A quantum dot of 17 unit cubes in two layers

Layer 1:
· · · A B
· C D E F
G H I J ·

Layer 2:
· · · K ·
· · L M N
O · P Q ·

Layers are stacked along z, with x to the right and y up the page. Bound the lowest eigenvalue λ of the continuum −∇² in the union of A to Q, with ψ = 0 on its surface. Where is the coarse lower bound's slack?

Bounds are rounded outwards (lower ones down, upper ones up). Gaps come from the printed bounds.

Enlarging the dot lowers λ, so the enclosing 5×3×2 box gives λ ≥ π²(1/25 + 1/9 + 1/4) ≥ 3.958. The ball of the same volume 17, with a radius just under 1.5951, lies lower too (Faber–Krahn), so λ ≥ π²/1.5951² ≥ 3.879. Along a wall-to-wall chord of length ℓ, the kinetic energy is at least π²/ℓ² per unit probability. Summed over the axis-parallel chords through a point, 1/ℓ² is 1/16 + 1/9 + 1/4 = 61/144 in E and J; 1/9 + 1/9 + 1/4 = 17/36 in M; 1/16 + 1/4 + 1/4 = 9/16 in D, F and I; 1/9 + 1/4 + 1/4 = 11/18 in A, L and Q; 1/4 + 1/4 + 1/4 = 3/4 in P; 1/16 + 1/4 + 1 = 21/16 in C, G and H; and no less in B, K, N and O. So λ ≥ 61π²/144 ≥ 4.180.

A plane section, which costs at least its own lowest level (certified separately), can replace two of the chords. Each cube then pays for its section and for the chord normal to it.

normal | sections and their lower bounds | a cheapest cube | λ ≥
x | AEJKMQ 3.56; DILP 4.93; BFN 9.58; CH, GO 12.33 | E: 3.56 + π²/16 | 4.17
y | CDEFLMN 3.49; GHIJOPQ 4.69; ABK 9.58 | E: 3.49 + π²/9 | 4.58
z | ABCDEFGHIJ 3.13; KLMNPQ 4.31; O 19.73 | A: 3.13 + π²/4 | 5.59

The inscribed 2×2×2 box DEIJLMPQ gives λ ≤ 3π²/4 ≤ 7.403. A better trial state mixes the normalized ground states of four boxes, each extended by zero: u₁ on DEIJLMPQ (2×2×2, level 7.403), u₂ on AEJKMQ (1×3×2, level 13.44), u₃ on CDEHIJ (3×2×1, level 13.44) and u₄ on DEFLMN (3×1×2, level 13.44). Where they overlap, (∫uᵢuⱼ, ∫∇uᵢ·∇uⱼ) is (0.486, 2.94) for u₁u₂, u₁u₃ and u₁u₄; (0.174, 0.812) for u₂u₃; (0.512, 2.40) for u₂u₄; (0.219, 1.11) for u₃u₄. These are rounded to the safe side, and ψ = 20u₁ + 2u₂ + 2u₃ + 3u₄ has ∫ψ² ≥ 563.244 and ∫|∇ψ|² ≤ 4061.496, so λ ≤ 7.211.

Hersch's method gives each shared face its own number p, and adds p∫ψ² over that face to the energy on one side and −p∫ψ² on the other, which changes nothing in total. Each cube then separates into intervals with these Robin coefficients at their ends (∞ at walls), and λ is at least the lowest cube's level. The table gives each interval's two coefficients and its ground state, with rounded constants and coordinates measured within the cube, and adds up the exact levels, each rounded down.

cube | x ends: ground state | y | z | level ≥
A | (∞, 1.6): sin(2.20x) | (−1.7, ∞): sinh(1.55(1−y)) | (∞, 0.7): sin(1.92z) | 4.83 − 2.42 + 3.68 = 6.09
B | (−1.6, ∞): sinh(1.43(1−x)) | (−1.5, ∞): sinh(1.29(1−y)) | (∞, ∞): sin(πz) | −2.04 − 1.66 + 9.86 = 6.16
C | (∞, −2.5): sinh(2.46x) | (0, ∞): cos(πy/2) | (∞, ∞): sin(πz) | −6.08 + 2.46 + 9.86 = 6.24
D | (2.5, −0.5): sin(0.667x + 0.26) | (0.1, ∞): sin(1.63(1−y)) | (∞, 0.3): sin(1.74z) | 0.44 + 2.66 + 3.03 = 6.13
E | (0.5, 1.6): cos(1.27x − 0.37) | (0.7, 1.7): cos(1.37y − 0.47) | (∞, 0.1): sin(1.63z) | 1.62 + 1.86 + 2.66 = 6.14
F | (−1.6, ∞): sinh(1.43(1−x)) | (∞, 1.5): sin(2.17y) | (∞, 0.7): sin(1.92z) | −2.04 + 4.72 + 3.68 = 6.36
G | (∞, −3.1): sinh(3.09x) | (∞, ∞): sin(πy) | (∞, 3.6): sin(2.53z) | −9.54 + 9.86 + 6.39 = 6.71
H | (3.1, −2.5): sinh(2.50x + 1.1) | (∞, 0): sin(πy/2) | (∞, ∞): sin(πz) | −6.24 + 2.46 + 9.86 = 6.08
I | (2.5, −0.2): sin(0.994x + 0.38) | (∞, −0.1): sin(1.50y) | (∞, 0.2): sin(1.69z) | 0.98 + 2.26 + 2.85 = 6.09
J | (0.2, ∞): sin(1.69(1−x)) | (∞, −0.7): sin(0.921y) | (∞, 0): sin(πz/2) | 2.85 + 0.84 + 2.46 = 6.15
K | (∞, ∞): sin(πx) | (−2.2, ∞): sinh(2.14(1−y)) | (−0.7, ∞): sin(0.921(1−z)) | 9.86 − 4.58 + 0.84 = 6.12
L | (∞, −0.5): sin(1.17x) | (0.3, ∞): sin(1.74(1−y)) | (−0.3, ∞): sin(1.35(1−z)) | 1.35 + 3.03 + 1.82 = 6.20
M | (0.5, 2.2): sin(1.37(1−x) + 0.56) | (0.6, 2.2): sin(1.41(1−y) + 0.57) | (−0.1, ∞): sin(1.50(1−z)) | 1.86 + 1.97 + 2.26 = 6.09
N | (−2.2, ∞): sinh(2.14(1−x)) | (∞, ∞): sin(πy) | (−0.7, ∞): sin(0.921(1−z)) | −4.58 + 9.86 + 0.84 = 6.12
O | (∞, ∞): sin(πx) | (∞, ∞): sin(πy) | (−3.6, ∞): sinh(3.59(1−z)) | 9.86 + 9.86 − 12.93 = 6.79
P | (∞, −0.1): sin(1.50x) | (∞, −0.3): sin(1.35y) | (−0.2, ∞): sin(1.43(1−z)) | 2.26 + 1.82 + 2.05 = 6.13
Q | (0.1, ∞): sin(1.63(1−x)) | (∞, −0.6): sin(1.05y) | (0, ∞): cos(πz/2) | 2.66 + 1.10 + 2.46 = 6.22

Hence λ ≥ 6.08, set by H, which beats the planes' 5.59. Subdividing tightens this. Each row below uses the optimal p on its grid for the lower bound, and Rayleigh–Ritz with piecewise triquadratic functions for the upper one. Graded parts grow as 1:3:5 from both ends.

parts per side | numbers p | functions | lower | upper | gap/upper | time
1 | 25 | 53 | 6.15 | 6.70 | 8.2% | 10 ms
2 equal | 304 | 715 | 6.30 | 6.62 | 4.8% | 60 ms
4 equal | 2848 | 7127 | 6.44 | 6.59 | 2.3% | 0.6 s
4 graded | 2848 | 7127 | 6.47 | 6.58 | 1.7% | 0.7 s
6 graded | 10080 | 25763 | 6.519 | 6.572 | 0.81% | 5.8 s

With undivided cubes, the best p makes all 17 levels equal, and their Lagrange multipliers act as probabilities. On the best trial state the 17 inequalities have a total slack of 6.572 − 6.15 ≈ 0.42. The shares, uncertified, are:

cube | multiplier | trial probability | slack
E | 20.6% | 19.2% | 33.0%
M | 19.0% | 17.7% | 26.9%
D | 10.6% | 11.7% | 8.3%
I | 9.1% | 9.8% | 6.4%
L | 8.7% | 9.8% | 3.2%
J | 7.7% | 9.3% | 2.4%
Q | 7.8% | 9.0% | 2.2%
P | 7.2% | 8.1% | 0.9%
A | 2.5% | 1.4% | 5.3%
F | 2.4% | 1.4% | 5.2%
K | 1.5% | 0.9% | 1.8%
N | 1.4% | 0.9% | 1.8%
C | 0.4% | 0.3% | 0.9%
H | 0.4% | 0.3% | 0.8%
B | 0.7% | 0.2% | 0.9%
the other two together | <0.1% | <0.1% | <0.1%